Ground-space overlaps and the gap of a 5-state chain with a matrix-product ground state

On an infinite chain with the states |0⟩, |1⟩, |2⟩, |3⟩, |4⟩, Ω has amplitudes ⋯A(s₁)A(s₂)⋯, where
A(0) = [[0,1,0], [0,0,3], [2,0,0]]
A(1) = [[1,0,0], [0,2,0], [0,0,1]]
A(2) = [[0,0,1], [−1,0,0], [0,1,0]]
A(3) = [[0,1,0], [0,0,−2], [−1,0,0]]
A(4) = [[0,0,1], [1,0,0], [0,3,0]]
In H = Σhᵢ, each h projects 2 adjacent sites on the kernel of their density matrix in Ω. Bound the bulk gap Δ.

All bounds are rounded outwards (lower ones down, upper ones up). Percentages come from the printed bounds.

The entries of A(s₁)A(s₂) give the 2-site states that occur in Ω:
(1,1): −|02⟩ + |04⟩ + |11⟩ + 2|20⟩ − |23⟩ − |32⟩ + |34⟩ + 2|40⟩ − |43⟩
(1,2): 2|01⟩ + |10⟩ + |13⟩ + |22⟩ + 3|24⟩ + 2|31⟩ + |42⟩ + 3|44⟩
(1,3): 3|00⟩ − 2|03⟩ + |12⟩ + |14⟩ + |21⟩ + 3|30⟩ − 2|33⟩ + |41⟩
(2,1): 6|00⟩ − 3|03⟩ − 2|12⟩ + 2|14⟩ − |21⟩ − 4|30⟩ + 2|33⟩ + |41⟩
(2,2): 3|02⟩ + 9|04⟩ + 4|11⟩ − |20⟩ − |23⟩ − 2|32⟩ − 6|34⟩ + |40⟩ + |43⟩
(2,3): 3|01⟩ + 6|10⟩ − 4|13⟩ − |22⟩ − |24⟩ − 2|31⟩ + |42⟩ + |44⟩
(3,1): 2|01⟩ + 2|10⟩ − |13⟩ − |22⟩ + |24⟩ − |31⟩ − 3|42⟩ + 3|44⟩
(3,2): 2|00⟩ + 2|03⟩ + |12⟩ + 3|14⟩ + 2|21⟩ − |30⟩ − |33⟩ + 6|41⟩
(3,3): 2|02⟩ + 2|04⟩ + |11⟩ + 3|20⟩ − 2|23⟩ − |32⟩ − |34⟩ + 9|40⟩ − 6|43⟩
They span 9 of 25 dimensions. Products of length 2 span all 3×3 matrices and 3 sites have exactly 9 zero-energy states. So on any longer stretch those differ only by their end indices, and Ω is the infinite chain's only one.

Lower bounds. Let εₘ be the least nonzero level of m consecutive terms with open ends. Terms more than 1 apart commute, so their products are ≥ 0, and ‖h‖ ≤ 1. Squaring the block and adding its translates, as Knabe did, then gives Δ ≥ (mεₘ − 1)/(m − 1), which no length below makes positive. A semidefinite program also finds a γ for which H² − γH splits into positive m-term pieces and positive distant products, so Δ ≥ γ.
m | largest matrix | εₘ ≥ | unknowns in the program | γ | seconds
2 | 42 | 0.0739 | 51 | fails (≈ −0.55) | 0.06
3 | 209 | 0.0682 | 2301 | 0.00552 | 6

The transfer map E(X) = ΣA(s)XA(s)ᵀ is [[1,2,2], [2,4,13], [5,10,1]] on X₁₁,X₂₂,X₃₃ and [[2,1,0], [2,2,8], [1,4,1]] on X₁₂,X₂₃,X₃₁ (likewise transposed). From (x + 9)x(x − 15)(x³ − 5x² − 26x + 54)² = 0 its top eigenvalue is λ = 15, with left eigenvector L = diag(1, 2, 2) and right R = diag(8, 31, 25). The next in modulus is −9, so the correlation length is 1.96.

Inner products of n-site ground states are entries of Eⁿ, here block by block:
E²: [[15,30,30], [75,150,69], [30,60,141]]; [[6,4,8], [16,38,24], [11,13,33]]
E³: [[225,450,450], [720,1440,2169], [855,1710,981]]; [[28,46,40], [132,188,328], [81,169,137]]
They fix δ = ‖G_XY G_YZ − G_XYZ‖, where G projects on the zero-energy states of adjacent stretches X, Y, Z. Following Fannes, Nachtergaele and Werner, cover the chain by blocks XY of m terms, s = |X| = |Z| sites apart. Each is at least εₘ(1 − G), and those projectors add up to an operator with gap at least 1 − 2δ. Averaging over the s placements gives Δ ≥ (s/m)εₘ(1 − 2δ):
2+1+2 sites: δ ≤ 0.856, no bound
2+2+2 sites: δ ≤ 0.369, Δ ≥ (2/3)·0.0682·0.262 ≥ 0.0119
Nachtergaele's martingale method instead sorts an excitation by the leftmost site Z at which it leaves the ground space. If YZ has n sites and m terms, X is infinite and δ√n < 1, then Δ ≥ εₘ(1 − δ√n)²/m:
∞+2+1 sites: δ ≤ 0.38, δ√3 ≤ 0.659, Δ ≥ 0.0739·0.341²/2 ≥ 0.00429
∞+3+1 sites: δ ≤ 0.232, δ√4 ≤ 0.464, Δ ≥ 0.0682·0.536²/3 ≥ 0.00653

One site has density matrix [[545,0,0,−301,0], [0,306,0,0,0], [0,0,103,0,195], [−301,0,0,247,0], [0,0,195,0,599]]/1800. A single mode Σₓe^(ikx)(Oₓ − ⟨O⟩)Ω is orthogonal to Ω, so Δ is at most its energy f/S, where f and S are the Fourier sums over all x of ⟨O₀†HOₓ⟩ and of the connected Cₓ = ⟨O₀†Oₓ⟩. Cₓ and S come from unrounded values. The 9 best distinct bounds from the |s⟩⟨t|, with k the best multiple of π/2 or π/3 for each O:
O | ⟨O⟩ | C₀, C₁, C₂ | f | k | S | Δ ≤
|0⟩⟨0| | 109/360 | 0.211, −0.0528, 0.0308 | 0.234 − 0.0145 cos k | π | 0.471 | 0.528
|0⟩⟨1| | 0 | 17/100, 19/500, 0.0161 | 0.109 − 0.0156 cos k | 0 | 0.317 | 0.295
|0⟩⟨2| | 0 | 103/1800, 49/13500, 13/8100 | 0.0400 − 0.00942 cos k | 0 | 0.0646 | 0.474
|0⟩⟨3| | −0.167 | 0.109, −0.0310, 0.0135 | 0.1035 − 0.01377 cos k | π | 0.2387 | 0.492
|0⟩⟨4| | 0 | 599/1800, 0.0546, 0.0106 | 0.1957 + 0.003557 cos k | 0 | 0.4893 | 0.408
|4⟩⟨0| | 0 | 109/360, 0.0546, 0.0106 | 0.318 + 0.0596 cos k | 0 | 0.459 | 0.823
|4⟩⟨1| | 0 | 17/100, 391/9000, 0.0126 | 0.124 + 0.0233 cos k | 0 | 0.316 | 0.467
|4⟩⟨2| | 13/120 | 131/2880, −103/8640, 0.00582 | 0.0410 − 0.00374 cos k | π | 0.0984 | 0.455
|4⟩⟨4| | 0.333 | 0.222, −0.0932, 0.0583 | 0.1633 − 0.01684 cos k | π | 0.6998 | 0.258
Optimizing a plane wave of one tensor that replaces the A's on 1, 2, 3 sites (36, 180, 900 parameters, 5 s) gives Δ ≤ 0.0743, 0.0558, 0.0547 at k = 0.

So 0.0119 ≤ Δ ≤ 0.0547, a width of 78% of the upper bound. Overlapping blocks reach 22% of the upper bound, and the martingale method 12%.